Boundary terms in a cluster bound for the Hubbard model on the hyperhoneycomb lattice at n = 1/2

Spin-½ electrons move on an infinite three-dimensional lattice with sites A, B, C and D in each cell. Each cell's bonds, with the far end's cell offset in brackets, are of two types:
  α (zigzag chains): A–B, C–D, B–A(1,0,0), D–C(0,1,0)
  β (between chains): B–C, D–A(0,0,1)
Each site has three bonds.

  H = −Σ_bonds t T_ij + Σ_sites U d_i,

with T_ij = Σ_σ (c†_iσ c_jσ + h.c.), n_i = n_i↑ + n_i↓ and d_i = n_i↑ n_i↓. Here t = 1 and U = 4. There are n = 1/2 electrons per site, or 2 per cell, and e is the ground-state energy per site.

Take the cluster A001 B001 C001 D100 A101 B101, with sites numbered 1 to 6 in that order. Sites are named by position, so B100 is site B of cell (1,0,0). Which equalities between the means of equivalent operators raise its lower bound on e most, once the weights of H's own terms are optimized?

Bounds are rounded outwards (lower ones down, upper ones up). Gaps and percentages come from the printed numbers.

Averaging a ground state over the lattice's symmetries keeps its energy and gives equivalent terms equal means. All sites are equivalent. So if a cluster operator h has the same total coefficient, for each type of term, as one cell of H − μ Σ n_i, then 4e − 2μ = ⟨h⟩, which is at least the lowest level λ of h over all sectors of particle number and Sᶻ. Each bound has its own best μ, and a cluster's means refer to a mixture of the lowest states of h with the right density. The cluster has the bonds α 12 25 56, β 23 45. Equal weights give
  h = −(4/3)(T_12 + T_25 + T_56) − (T_23 + T_45) + (8/3)(d_1 + d_2 + d_3 + d_4 + d_5 + d_6) − μ[(2/3)(n_1 + n_2 + n_3 + n_4 + n_5 + n_6)],
and e ≥ −1.2964 at μ ≈ −0.80. The largest sector has 400 states. Some of the means that should agree are (uncertified)
  d_1 0.017, d_2 0.094, d_3 0.006;
  T_12 1.055, T_25 0.950;
  n_1 0.457, n_2 0.733, n_3 0.310.
The optimized weights, at μ = −1.07, round to
  h = −1.78(T_12 + T_56)/2 − 2.22 T_25 − 2(T_23 + T_45)/2 + 1.62(d_1 + d_6)/2 + 12.28(d_2 + d_5)/2 + 2.1(d_3 + d_4)/2 + 0.44(n_1 + n_6)/2 + 3.34(n_2 + n_5)/2 + 0.5(n_3 + n_4)/2.
With 0, 1, 2, … electrons the lowest levels are about 0.00, −1.55, −2.448, −2.469, −2.39, −1.82, −1.19, −0.15, 0.92, 3.22, 6.12, 14.33, 24.56. The proved minimum gives e ≥ [−2.4695 − 1.07 × 2]/4 ≥ −1.1524.

Upper bounds come from trial states. Uncorrelated sites, filled at random so as to minimize just the on-site terms, have energy 0. A Hartree–Fock state with no appreciable local spins and about equal densities on all sites gives e ≤ −0.8727. Separate rods holding 5/6 of the bonds, in matrix-product states of bond dimension 120, give e ≤ −0.8359. A gap is the distance from a lower bound to −0.8727, relative to the energy 0.8727 gained over the uncorrelated sites.

If operators F and G are equivalent in the lattice, a multiple of F − G may be added to h, and the best one forces ⟨F⟩ = ⟨G⟩. Below, operators are averaged over the permutations generated by (1 6)(2 5)(3 4). We write S_i for the spin at i, X_ij = Σ_σ (c†_iσ c_jσ + h.c.) n_i,−σ, Y_ij = Σ_σ (c†_iσ c_jσ + h.c.)(n_i,−σ − n_j,−σ)², S_ij = ½ c†_i σ c_j + h.c. (σ being the Pauli matrices) and R_kij = c†_k↑ c†_k↓ (c_i↓ c_j↑ + c_j↓ c_i↑) + h.c. For the five types of operator whose means disagree most, among simple ones on up to three orbitals, imposing just the most violated relation gives
  T_13 − T_24, with mean 0.445: e ≥ −1.1139;
  n_2 T_46 − n_1 T_35, with mean 0.248: e ≥ −1.1220;
  n_2 T_13 − n_2 T_35, with mean 0.227: e ≥ −1.1205;
  Y_13 − Y_24, with mean 0.136: e ≥ −1.1333;
  n_3 T_25 − n_3 T_12, with mean 0.106: e ≥ −1.1386.
Each step below makes such trials and keeps the best, reoptimizing all coefficients. An arrow is a translation, and ~ another symmetry.
step | F | G | their sites | ⟨F⟩, ⟨G⟩ before | both after | lower bound | its rise as a share of the starting gap
1 | T_13 | T_24 | A001 C001 ~ B001 D100 | 0.965, 0.520 | 0.630 | −1.1139 | 14%
2 | X_15 | X_26 | A001 A101 ~ B001 B101 | 0.103, 0.079 | 0.091 | −1.1123 | 0.6%
3 | X_25 | X_21 | B001 A101 ~ B001 A001 | 0.146, 0.128 | 0.139 | −1.1110 | 0.5%
4 | S_1·S_35 | S_2·S_46 | A001 C001 A101 ~ B001 D100 B101 | −0.038, −0.076 | −0.061 | −1.1106 | 0.1%
5 | R_135 | R_246 | A001 C001 A101 ~ B001 D100 B101 | 0.056, 0.035 | 0.040 | −1.1101 | 0.2%
6 | n_2 n_3 n_5 | n_1 n_2 n_3 | B001 C001 A101 ~ A001 B001 C001 | 0.037, 0.026 | 0.040 | −1.1096 | 0.2%
7 | S_2·S_35 | S_2·S_13 | B001 C001 A101 ~ B001 A001 C001 | −0.152, −0.160 | −0.155 | −1.1093 | 0.1%
8 | X_32 | X_23 | C001 B001 ~ B001 C001 | 0.155, 0.150 | 0.153 | −1.1092 | 0.04%
9 | X_35 | X_31 | C001 A101 ~ C001 A001 | 0.129, 0.117 | 0.124 | −1.1090 | 0.1%
10 | S_2·S_4 | S_1·S_3 | B001 D100 ~ A001 C001 | −0.056, −0.071 | −0.055 | −1.1088 | 0.1%
11 | R_312 | R_325 | C001 A001 B001 ~ C001 B001 A101 | 0.107, 0.103 | 0.104 | −1.1086 | 0.1%
12 | R_256 | R_125 | B001 A101 B101 ~ A001 B001 A101 | 0.064, 0.059 | 0.061 | −1.1083 | 0.1%
13 | X_13 | X_24 | A001 C001 ~ B001 D100 | 0.124, 0.120 | 0.121 | −1.1083 | 0%

Optimizing the weights of H's terms imposes 5 relations and gives −1.1524. Whole families, with P_ij = c†_i↑ c†_i↓ c_j↓ c_j↑ + h.c., add to that:
family | more relations | lower bound | share of that gap closed
+ T_ij | 1 | −1.1139 | 14%
+ n_k T_ij | 5 | −1.1162 | 13%
+ R_kij | 5 | −1.1246 | 10%
+ n_k S_i·S_j | 5 | −1.1291 | 8.3%
+ S_k·S_ij | 5 | −1.1300 | 8.0%
+ Y_ij | 2 | −1.1328 | 7.0%
+ d_k T_ij | 5 | −1.1334 | 6.8%
+ S_i·S_j | 2 | −1.1367 | 5.6%
+ X_ij | 6 | −1.1375 | 5.3%
+ P_ij | 2 | −1.1403 | 4.3%
+ n_i n_j | 2 | −1.1406 | 4.2%
+ n_k n_i n_j | 1 | −1.1452 | 2.6%
+ n_i d_j | 6 | −1.1464 | 2.1%
+ the families on up to two orbitals together | 23 | −1.1089 | 16%
+ the families on up to three orbitals together | 54 | −1.1078 | 16%
The first eight families' largest mismatches at the optimized weights are T_13 0.965 against T_24 0.520; n_2 T_46 0.432 against n_1 T_35 0.184; R_135 0.112 against R_246 0.035; n_1 S_3·S_5 −0.003 against n_2 S_4·S_6 −0.031; S_2·S_45 −0.104 against S_1·S_23 −0.177; Y_13 0.325 against Y_24 0.189; d_2 T_46 0.018 against d_1 T_35 −0.001; S_2·S_4 −0.036 against S_1·S_3 −0.094.
The families d_i d_j and d_k S_i·S_j, with seven relations in all, gain next to nothing alone and have no row. The last row took 2 s from a warm start, and the 13 chosen relations reach 99% of its gain over their starting point.

The gap 0.2351 of the best bound splits among the terms of H by the difference of their uncertified means:
term | coefficient per site | mean in the bound | in the best trial state | part of the gap
d_i | 4 | 0.02613 | 0.06250 | 0.145
T_ij on α bonds | −1 | 0.79273 | 0.74209 | 0.051
T_ij on β bonds | −0.5 | 0.83910 | 0.76123 | 0.039

Result: −1.1078 ≤ e ≤ −0.8727, a gap of 27%. The lower bound comes from adding the families on up to three orbitals together, by a separate certificate that is not shown.